Raising a 2-RDM bound without knowing the answer: 7 electrons in 7 orbitals of H₃C···H···CH₂CH=CH₂ with H1 1.12 Å from C2 and 1.79 Å from C6

The reacting complex H₃C···H···CH₂CH=CH₂, with H1 1.12 Å from C2 and 1.79 Å from C6, in a straight line. Bond lengths in Å: C2–H4 1.08; C6–C7 1.49. We keep 7 electrons in 7 atom-centred combinations of ROHF/cc-pVDZ orbitals of the doublet, and freeze the other 26. They are 1 = sp(C6→C7), 2 = sp(C7→C6), 3 = sp(C2→H4), 4 = s(H4), 5 = s(H1), 6 = sp(C2→H1), 7 = sp(C6).

H = Σ h_pq E_pq + ½ Σ (pq|rs)(E_pq E_rs − δ_qr E_ps), where E_pq = a_p†a_q + b_p†b_q, and a and b annihilate up and down electrons. Our bounds are for this finite model, defined by these rounded integrals, with h_pq = h_qp, (pq|rs) = (qp|rs) = (rs|pq) and all others zero. Repulsion integrals under 3 were replaced by their mean field. All energies are in millihartree.
h11 = −2280, h22 = −1986, h33 = −2410, h44 = −1940, h55 = −2331, h66 = −2451, h77 = −2170, h12 = −500, h13 = −3, h14 = 3, h15 = −6, h17 = −113, h23 = 3, h24 = −1, h25 = −11, h26 = 2, h27 = −8, h34 = −407, h35 = −37, h36 = −161, h37 = 7, h45 = −27, h46 = −69, h47 = −6, h56 = −404, h57 = −133, h67 = 12
(11|11) = 801, (11|22) = 511, (11|33) = 171, (11|44) = 149, (11|55) = 289, (11|66) = 193, (11|77) = 567, (22|22) = 825, (22|33) = 148, (22|44) = 136, (22|55) = 221, (22|66) = 162, (22|77) = 361, (33|33) = 783, (33|44) = 494, (33|55) = 381, (33|66) = 637, (33|77) = 188, (44|44) = 802, (44|55) = 266, (44|66) = 376, (44|77) = 158, (55|55) = 851, (55|66) = 499, (55|77) = 346, (66|66) = 769, (66|77) = 217, (77|77) = 586
(12|12) = 15, (17|17) = 55, (27|27) = 5, (34|34) = 16, (35|35) = 6, (36|36) = 65, (46|46) = 6, (56|56) = 15, (57|57) = 7
(11|12) = 20, (11|16) = 4, (11|17) = 6, (11|25) = −3, (11|35) = −6, (11|36) = 7, (11|46) = 4, (11|57) = −19, (11|67) = 13, (22|12) = 18, (22|25) = −5, (22|27) = −20, (22|35) = −3, (22|36) = 6, (22|46) = 3, (22|57) = −6, (22|67) = 4, (33|15) = −3, (33|17) = 9, (33|26) = −3, (33|27) = 5, (33|34) = 4, (33|35) = 15, (33|36) = 29, (33|37) = 4, (33|45) = −5, (33|46) = 7, (33|56) = −22, (33|57) = −6, (33|67) = 5, (44|17) = 8, (44|27) = 3, (44|34) = 30, (44|35) = 11, (44|36) = 24, (44|45) = −6, (44|46) = −16, (44|56) = −8, (55|15) = −7, (55|17) = 24, (55|27) = 11, (55|34) = −8, (55|35) = −18, (55|36) = 25, (55|45) = −7, (55|46) = 13, (55|56) = 26, (55|57) = −6, (55|67) = −4, (66|15) = −5, (66|17) = 11, (66|26) = −4, (66|27) = 6, (66|34) = −21, (66|35) = 5, (66|36) = 29, (66|45) = −5, (66|46) = 18, (66|57) = −11, (66|67) = 5, (77|12) = −3, (77|17) = 19, (77|27) = 13, (77|35) = −8, (77|36) = 8, (77|46) = 5, (77|57) = −9, (77|67) = 12
(15|17) = −5, (17|57) = 3, (34|36) = 7, (35|36) = −5, (36|46) = −5, (36|56) = 6, (56|57) = −3

We want a good lower bound on the energy E of the lowest doublet, and will compare with a trial state only at the end. The variational 2-RDM (two-electron reduced density matrix) lower bound, or bootstrap, is a semidefinite program. Its unknowns are the one- and two-body moments (expectation values), and it minimizes ⟨H⟩ under conditions that the true state meets. The moments that it finds, the minimizer, need not be those of any state. They can be taken real, and averaged over spin rotations. For an open shell, averaging over rotations makes the program smaller but the bound weaker. We start with the sum rules ⟨N⟩ = 7, ⟨E_pq N⟩ = 7⟨E_pq⟩ and ⟨S²⟩ = ¾, and with ⟨O†O⟩ ≥ 0 for every O that removes two electrons (the P condition), adds two (Q) or moves one (G). At each step we try further conditions, going on to larger ones, up to a limit, if none gains much. We shortlist them by their results, and from that list keep the cheapest that gains at least half as much as the best.

For orbital 1, say, α1 = a1†a1, β1 = b1†b1, α1′ = 1 − α1, n1 = E11, q1 = n1 − 1, S1 is its spin, and s1 projects on single occupation. Numbers are computed in floating point unless they are called proved. Proved bounds are rounded outwards. Unproved energies and gains can be off by 1 in their last digit, as we round them so that they add up. Working uses the printed numbers, an expectation value given without working uses the unrounded moments, and a 0 may be a small number rounded.

Step 1. P, Q and G give −11422.361. We show a few of the moments, rounded, in units of 10⁻⁴.
moment | meaning | minimizer
q6 | excess electrons in sp(C2→H1) | 1151
q5 | excess electrons in s(H1) | −1060
q4 | excess electrons in s(H4) | −984
q1q2 | excess electrons in sp(C6→C7) times excess electrons in sp(C7→C6) | −4184
q3q4 | excess electrons in sp(C2→H4) times excess electrons in s(H4) | −4145
q5q6 | excess electrons in s(H1) times excess electrons in sp(C2→H1) | −3793
S3·S4 | spin correlation of sp(C2→H4) and s(H4) | −4372
S1·S2 | spin correlation of sp(C6→C7) and sp(C7→C6) | −4324
S5·S6 | spin correlation of s(H1) and sp(C2→H1) | −4048
E21 | an electron from sp(C6→C7) to sp(C7→C6) | 9825
E43 | an electron from sp(C2→H4) to s(H4) | 9752
E65 | an electron from s(H1) to sp(C2→H1) | 9301

Erdahl's T1 condition is ⟨O†O + OO†⟩ ≥ 0 for any sum O of products of three annihilators. The three-body terms cancel. T2 is like T1, but for products of a creator followed by two annihilators. The negative eigenvalues of the whole T1 matrix, over spin orbitals, add up to −855 in those units, with most weight on products of the orbitals 567 (12%), 347 (10%), 127 (8%) and 156 (5%). Those of T2 add up to −3708, led by 7†12 (2%), 7†56 (2%), 6†56 (2%) and 7†34 (2%).

To find the numbered tests, we scan thousands of simple inequalities at the minimizer, and pick a few that it breaks, favouring short ones with a large estimated gain.

(1) An odd number of electrons in s(H1), sp(C2→H1) and sp(C6) leaves a net spin. With Y = q5 + q6 + q7 and T = S5 + S6 + S7, Y + 2Tz is odd, so its square is at least 1, and averaging over rotations gives 3Y² + 4T² ≥ 3.
⟨Y²⟩ = ⟨3 − s5 − s6 − s7 + 2 q5q6 + 2 q5q7 + 2 q6q7⟩ = 30000 − 5818 − 5896 − 9251 + 2(−3793) + 2(−392) + 2(−292) = 81
⟨T²⟩ = ⟨¾ s5 + ¾ s6 + ¾ s7 + 2 S5·S6 + 2 S5·S7 + 2 S6·S7⟩ = ¾(5818) + ¾(5896) + ¾(9251) + 2(−4048) + 2(−720) + 2(578) ≈ 7344
⟨3Y² + 4T² − 3⟩ = 3(81) + 4(7344) − 30000 = −381, which is impossible.

(2) This tests the amplitude for moving an electron from s(H4) to sp(C6) with the T2 operators u = a7†a3a4, v = α4a3 and w = α7a3, writing (u,v) for ⟨u†v + vu†⟩.
(u,u) = ⟨α3α4α7′ + α3′α4′α7⟩ = ⟨¼ + ¼ q3q4 − ¼ q3q7 − ¼ q4q7 + ⅓ S3·S4 − ⅓ S3·S7 − ⅓ S4·S7⟩ = 2500 + ¼(−4145) − ¼(45) − ¼(−59) + ⅓(−4372) − ⅓(−22) − ⅓(72) = −6.75, which is already impossible
(v,v) = ⟨α3α4 + α3′α4⟩ = ⟨½ + ½ q4⟩ = 5000 + ½(−984) = 4508
(w,w) = ⟨α3α7 + α3′α7⟩ = ⟨½ + ½ q7⟩ = 5000 + ½(−107) = 4946.5
(u,v) = ⟨−a7†a4 + a7†a4α3⟩ = ⟨−⅓ E74 + ⅙ E74q3 − ⅙ E34E73⟩ = −⅓(−158) + ⅙(203) − ⅙(−307) ≈ 138
(u,w) = ⟨−a7†a4α3⟩ = ⟨−⅙ E74 − ⅙ E74q3 + ⅙ E34E73⟩ = −⅙(−158) − ⅙(203) + ⅙(−307) ≈ −59
(v,w) = ⟨α4α7⟩ = ⟨¼ + ¼ q4 + ¼ q7 + ¼ q4q7 + ⅓ S4·S7⟩ = 2500 + ¼(−984) + ¼(−107) + ¼(−59) + ⅓(72) = 2236.5
For O = 20u − v + w, (O,O) = 400(−6.75) + 4508 + 4946.5 − 40(138) + 40(−59) − 2(2236.5) = −5598.5, which is impossible.

Braces limit O to some orbitals. Three sets in braces give the orbitals for each of O's three factors. Doublet or quartet limits O to that spin. We can ask that a few orbitals have a positive reduced density matrix, with only the electron numbers and spins that the other orbitals can complete. Its higher moments are new unknowns, shared with any other condition on those orbitals.
A condition's cost is its number of Lagrange multipliers: one for an equation or inequality, and r(r + 1)/2 for each spin block with r rows, which makes 3724 for P, Q and G. Its least eigenvalue is that of its matrix at the current minimizer, in the moments' units, with a row for each distinct product of operators. Its gain is the rise in the bound when we add it and solve again. A density matrix has a row for each allowed state. Higher moments are chosen to make the least eigenvalue as large as possible, even where kept conditions share them.
To search for good orbitals for a type of condition, we estimate the gains of many choices, solve with up to three of the most promising, and list the best. Other candidates may just take the orbitals of a numbered test. In all we solve with 17 conditions, and list 8.
condition | cost | least eigenvalue | gain
(2) alone | 1 | – | 0.088
(1) alone | 1 | – | 0.097
density matrix of {1,2,7} | 105 | −3.3 | 1.267
density matrix of {5,6,7} | 105 | −1.8 | 0.534
doublet T1 on {1,5}{1,2,5}{1,2,7} | 136 | −32 | 0.806
T2 on {1,2,7} | 423 | −40 | 1.148
quartet T2 on {1,3,5,6,7}†{2,6,7}{5,6,7} | 465 | −33 | 0.521
T1 on {1,7}{2,5,6}{1,2,5,6,7} | 510 | −34 | 2.146
We keep the density matrix of {1,2,7}, and the bound rises to −11421.094.

Step 2. From here on we mostly pick moments that have changed a lot, or that a test below depends on.
moment | meaning | last minimizer | minimizer
q3q7 | excess electrons in sp(C2→H4) times excess electrons in sp(C6) | 45 | 41
S1·S7 | spin correlation of sp(C6→C7) and sp(C6) | 340 | 194
S2·S3 | spin correlation of sp(C7→C6) and sp(C2→H4) | −3 | −1
S2·S7 | spin correlation of sp(C7→C6) and sp(C6) | −336 | −206
E21 | an electron from sp(C6→C7) to sp(C7→C6) | 9825 | 9834

The negative eigenvalues of T1 add up to −1032, led by 567 (10%), 347 (8%), 156 (5%) and 127 (4%). Those of T2 add up to −4640, led by 6†56 (2%), 7†56 (2%), 5†56 (2%) and 7†34 (2%).

(3) Let T = S3 + S4, the spin of sp(C2→H4) and s(H4), and R = S − T. They must couple to spin ½, so T·S = ½(S² + T² − R²) is 0 if T² = 0, and otherwise has these ranges: T² = ¾, −¼ to ¾; T² = 2, −½ to 1. So T² − T·S ≥ 0.
⟨T·R⟩ = ⟨S1·S3 + S2·S3 + S3·S5 + S3·S6 + S3·S7 + S1·S4 + S2·S4 + S4·S5 + S4·S6 + S4·S7⟩ = 0 + (−1) + (−84) + 130 + (−23) + 1 + 0 + 80 + (−126) + 72 = 49
With T·S = T² + T·R, ⟨T² − T·S⟩ = ⟨−T·R⟩ = −49, which is impossible.

(4) An odd number of electrons in sp(C2→H4), s(H4) and sp(C6) leaves a net spin. With Y = q3 + q4 + q7 and T = S3 + S4 − S7, Y + 2Tz is odd, so 3Y² + 4T² ≥ 3.
⟨Y²⟩ = ⟨3 − s3 − s4 − s7 + 2 q3q4 + 2 q3q7 + 2 q4q7⟩ = 30000 − 5842 − 5845 − 9253 + 2(−4144) + 2(41) + 2(−56) = 742
⟨T²⟩ = ⟨¾ s3 + ¾ s4 + ¾ s7 + 2 S3·S4 − 2 S3·S7 − 2 S4·S7⟩ = ¾(5842) + ¾(5845) + ¾(9253) + 2(−4373) − 2(−23) − 2(72) = 6861
⟨3Y² + 4T² − 3⟩ = 3(742) + 4(6861) − 30000 = −330, which is impossible.

T2′ extends T2 by letting each of its two squares add its own single annihilators, on any of the same orbitals, to O.
We solve with 23 conditions, and list 12.
condition | cost | least eigenvalue | gain
(4) alone | 1 | – | 0.083
(3) alone | 1 | – | 0.116
T2 on {1,2} | 39 | 8.8 | 0.000
quartet T2 on {1,2,3,5,6,7}†{5,7}{6,7} | 171 | −30 | 0.474
T2′ on {5,6,7}†{6}{5,7} | 192 | −16 | 0.274
T1 on {3,4}{4,5}{3,4,6,7} | 238 | −43 | 0.879
density matrices of {3,4,6}, {3,4,7} and {5,6,7} | 315 | −3.6 | 1.170
T1 on {1,7}{2,5,6}{1,2,5,6,7} | 510 | −21 | 0.908
T1 on {3,4,5,6,7} | 875 | −46 | 1.781
quartet T2 on {2,3,5,6,7}†{1,5,6,7}{2,5,6,7} | 1275 | −32 | 0.701
T1 on {3,6}{4,5,7}{1,2,3,4,5,6,7} | 1716 | −45 | 1.880
T2 on {3,4,5,6,7}†{4,6}{3,4,5} | 1865 | −44 | 0.862
We keep the density matrices of {3,4,6}, {3,4,7} and {5,6,7}, and the bound rises to −11419.924.

Step 3.
moment | meaning | last minimizer | minimizer
S4·S7 | spin correlation of s(H4) and sp(C6) | 72 | 10
S5·S7 | spin correlation of s(H1) and sp(C6) | −737 | −601
S6·S7 | spin correlation of sp(C2→H1) and sp(C6) | 592 | 514
E54 | an electron from s(H4) to s(H1) | 198 | 278
E65 | an electron from s(H1) to sp(C2→H1) | 9300 | 9323

The negative eigenvalues of T1 add up to −960, led by 567 (7%), 127 (5%), 347 (5%) and 456 (4%). Those of T2 add up to −4212, led by 7†12 (2%), 7†56 (2%), 6†56 (2%) and 3†56 (2%).

We solve with 13 conditions, and list 8.
condition | cost | least eigenvalue | gain
density matrices of {1,2,3}, {1,2,6} and {3,4,5} | 315 | −0.37 | 0.155
T2′ on {1,5,7}†{1,7}{1,2,5,7} | 1110 | −10 | 0.371
T1 on {3,6}{4,5,7}{1,2,3,4,5,6,7} | 1716 | −21 | 0.759
doublet T1 on {2,5,6}{4,5,6,7}{1,3,5,6,7} | 2556 | −26 | 0.589
T2′ on {3,5,6,7} | 2928 | −13 | 0.409
T2 on {1,2,5,6,7}†{1,5,7}{1,2,5,6,7} | 6600 | −28 | 0.514
T2′ on {1,2,5,7}†{1,2,5,6,7}{1,2,5,6,7} | 6925 | −42 | 0.563
all of T1 | 6958 | −30 | 1.508
We keep T1 on {3,6}{4,5,7}{1,2,3,4,5,6,7}, and the bound rises to −11419.165.

Step 4.
moment | meaning | last minimizer | minimizer
S3·S7 | spin correlation of sp(C2→H4) and sp(C6) | −11 | −35
S4·S6 | spin correlation of s(H4) and sp(C2→H1) | −141 | −132
S4·S7 | spin correlation of s(H4) and sp(C6) | 10 | 31
E63 | an electron from sp(C2→H4) to sp(C2→H1) | −152 | −80
E65 | an electron from s(H1) to sp(C2→H1) | 9323 | 9332

The negative eigenvalues of T1 add up to −514, led by 127 (10%), 567 (8%), 126 (5%) and 156 (5%). Those of T2 add up to −2124, led by 7†12 (3%), 7†56 (3%), 6†56 (2%) and 1†12 (2%).

We solve with 9 conditions, and list 6.
condition | cost | least eigenvalue | gain
density matrix of {1,2,5,7} | 943 | −0.40 | 0.510
T2 on {1,2,5,7} | 2380 | −17 | 0.286
all of T1 | 6958 | −28 | 0.749
T2 on {1,2,4,5,6,7}†{1,2,5,6,7}{1,2,5,6,7} | 13155 | −34 | 0.478
T2′ on {1,4,5,6,7}†{1,2,5,6,7}{1,2,3,5,6,7} | 20805 | −48 | 1.100
T2 on {1,2,4,5,6,7} | 27531 | −37 | 0.762
We keep all of T1, and the bound rises to −11418.416.

Step 5.
moment | meaning | last minimizer | minimizer
S2·S5 | spin correlation of sp(C7→C6) and s(H1) | 23 | 15
S5·S7 | spin correlation of s(H1) and sp(C6) | −591 | −551
S6·S7 | spin correlation of sp(C2→H1) and sp(C6) | 511 | 482
E43 | an electron from sp(C2→H4) to s(H4) | 9760 | 9764
E65 | an electron from s(H1) to sp(C2→H1) | 9332 | 9345

The negative eigenvalues of T2 add up to −313, led by 6†56 (6%), 4†34 (5%), 3†34 (5%) and 2†12 (4%).

We solve with 3 conditions, and list 2.
condition | cost | least eigenvalue | gain
density matrix of {3,5,6,7} | 943 | −0.09 | 0.232
T2 on {1,3,4,5,6,7} | 27531 | −6.2 | 0.404
We keep the density matrix of {3,5,6,7}, and the bound rises to −11418.184.

We stop here, as the conditions' gains have become small next to their total so far.

How much is still missing? The bound has risen by 4.177, while the sum of T2's negative eigenvalues, in units of 10⁻⁴, has gone from −3708 to −207. But that sum can't see what T2 itself misses, so a small one doesn't mean a small gap. To know, we need an upper bound.
A configuration lists the number of electrons in each orbital. The upper bound comes from a trial state, here the lowest doublet eigenvector, at −11417.379. Its main configurations, with their weights rounded down, are 1111111 18.2%, 1111021 8.2%, 1120111 8.1%, 0211111 6.7%, 2011111 6.5%, 1102111 4.9%. So the gap was 4.982 and is now 0.805, with 84% of it closed.

These five additions cost 10037. Leaving out each addition in turn would lose 0.027, 0.013, 0.000, 0.620 and 0.232. So T1 on {3,6}{4,5,7}{1,2,3,4,5,6,7} could now be dropped. For comparison, P, Q and G would leave 1.074 with all of T1 at a cost of 6958, or 0.078 with all of T2′ at a cost of 74781.

For the member of the multiplet with Sz = S, which S₊ annihilates, instead of the average over rotations, P, Q and G alone would cost 10675 and leave an energy gap of 1.766.

For the conditions that we kept, the Lagrange multipliers write H as a constant plus terms with nonnegative expectation values (a sum-of-squares certificate, too long to print). Rounding them and the trial state, checking in exact arithmetic and rounding the result outwards proves −11418.184 ≤ E ≤ −11417.378.
Evaluating the certificate in the trial state shows where the remaining gap is, rounded so as to add up: 0.015 in P, 0.032 in Q, 0.257 in G, 0.021 in the density matrix of {1,2,7}, 0.015 in the density matrices of {3,4,6}, {3,4,7} and {5,6,7}, 0.315 in all of T1 and 0.150 in the density matrix of {3,5,6,7}. The other condition has under 0.001.